Grand potential of free fermions on the square lattice with two types of bond at T = 1

The infinite square lattice has sites A, B, C and D in each cell (r₁,r₂). With a bare letter meaning cell 0, the bonds of type 1 are the translates of A–B, A–C, B–D and C–D; those of type 2 are the translates of A–B(−1,0), A–C(0,−1), B–D(0,−1) and C–D(−1,0). Spinless fermions hop with the one-particle matrix h, whose elements are −3 on type 1 and −1 on type 2, at zero chemical potential. With Boltzmann's constant 1, bound W = −T ln 2 − Ω, where Ω is the grand potential per site.

Bounds are rounded outwards (lower ones down, upper ones up), and the gaps between them come from the printed numbers.

Over h's eigenvalues ε, Ω = ⟨ε⟩/2 − T⟨ln 2cosh(ε/2T)⟩. So W is the mean of g(x) = ln cosh((1/2)√x) over the spectrum of x = h². As a sum of T ln(1 + x/ν²) over Matsubara frequencies ν, g has derivatives of alternating sign. The largest absolute row sum of h is 8, so x ≤ 64.

Summing the squares in a row of hᵏ gives the diagonal of h²ᵏ.
h²: 2×3² + 2×1² = 20; h⁴: 20² + 18² + 2×6² + 4×3² + 2² = 836; h⁶: 2×123² + 2×49² + 4×27² + 6×9² + 2×3² = 38480; h⁸: 836² + 792² + 2×360² + 4×240² + 152² + 2×108² + 4×54² + 4×36² + 2×12² + 4×9² = 1879652.

For k = 0, 1, …, the moments mₖ = ⟨xᵏ⟩ begin 1, 20, 836, 38480, 1879652, 96088400, 5088552080, 276984914240. The means of (64 − x)xᵏ begin 44, 444, 15024, 583068, 24209328, 1061105520.

A Gauss, Radau or Lobatto rule replaces the spectrum by a few weighted nodes with the same moments up to order K, fixing none, one or both ends of x's range as nodes. The others are the roots of a polynomial that is orthogonal under the weight which vanishes at those ends. The rule integrates a Hermite interpolant of g, whose remainder has one sign, so rules with a node at 0 give lower bounds and the others upper bounds.
K = 1: Lobatto gives (11/16) g(0) + (5/16) g(64), so W ≥ 1.033.
   Gauss gives g(20), so W ≤ 1.555.
K = 2: Radau gives (109/209) g(0) + (100/209) g(209/5), so W ≥ 1.215.
   Radau gives (484/593) g(111/11) + (109/593) g(64) ≈ 0.764 + 0.608, so W ≤ 1.372.
K = 3: Lobatto gives 0.4825 g(0) + 0.4350 g(1252/37) + (491/5952) g(64) ≈ 0 + 0.9650 + 0.2728, so W ≥ 1.237.
   Gauss, from the roots of 109x² − 5440x + 17676, gives 0.6154 g(3.494) + 0.3846 g(46.41) ≈ 0.237 + 1.044, so W ≤ 1.281.
K = 4: Radau, from the roots of 491x² − 37665x + 629713, gives 0.4556 g(0) + 0.3043 g(24.62) + 0.2401 g(52.09) ≈ 0 + 0.546 + 0.700, so W ≥ 1.246.
   Radau, from the roots of 9665x² − 395507x + 690867, gives 0.5508 g(1.828) + 0.39169 g(39.093) + 0.05751 g(64) ≈ 0.1173 + 0.9538 + 0.1902, so W ≤ 1.262.
K = 5: Lobatto, from the roots of 76763x² − 4604000x + 54982989, gives 0.4343 g(0) + 0.20299 g(16.459) + 0.3199 g(43.52) + 0.04276 g(64) ≈ 0 + 0.2745 + 0.8339 + 0.1414, so W ≥ 1.2498.
   Gauss, from the roots of 286889x³ − 25791700x² + 556802027x − 613668060, gives 0.5179 g(1.164) + 0.328203 g(32.9211) + 0.15394 g(55.816) ≈ 0.07196 + 0.71513 + 0.46843, so W ≤ 1.2556.

Gaps are relative to the last row's midpoint, W ≈ 1.25, and some odd K are skipped.
K | W ≥ | W ≤ | gap/W
6 | 1.2520 | 1.2543 | 0.18%
7 | 1.25288 | 1.25376 | 0.070%
8 | 1.25326 | 1.25360 | 0.027%
10 | 1.253411 | 1.253471 | 0.0048%
12 | 1.2534254 | 1.2534344 | 0.00072%
14 | 1.2534283 | 1.2534300 | 0.00014%
15 | 1.25342898 | 1.25342966 | 5.4×10⁻⁵%
These rules and 20 exact moments took 0.2 s. The high-temperature series begins 5/2 − 209/48 + 481/36 − 7988521/161280 ≈ −38.03, with growing terms. At K = 8, knowing only x ≤ 128 gives W ≤ 1.25369, and having no ceiling W ≤ 1.25376, which multiply the gap by 1.3 and 1.5.

Now reverse the hopping's sign on the A–B(−1,0) bonds.
h²: 2×3² + 2×1² = 20; h⁴: 20² + 18² + 6² + 4×3² = 796; h⁶: 123² + 117² + 47² + 29² + 2×27² + 4×9² + 6×3² = 33704.
The moments become 1, 20, 796, 33704, 1473604, 66048800, …, first differing at m₂. With the same K for both models, it takes K = 5 to prove that this lowers Ω, by W ≥ 1.2621 against the old bound, W ≤ 1.2556.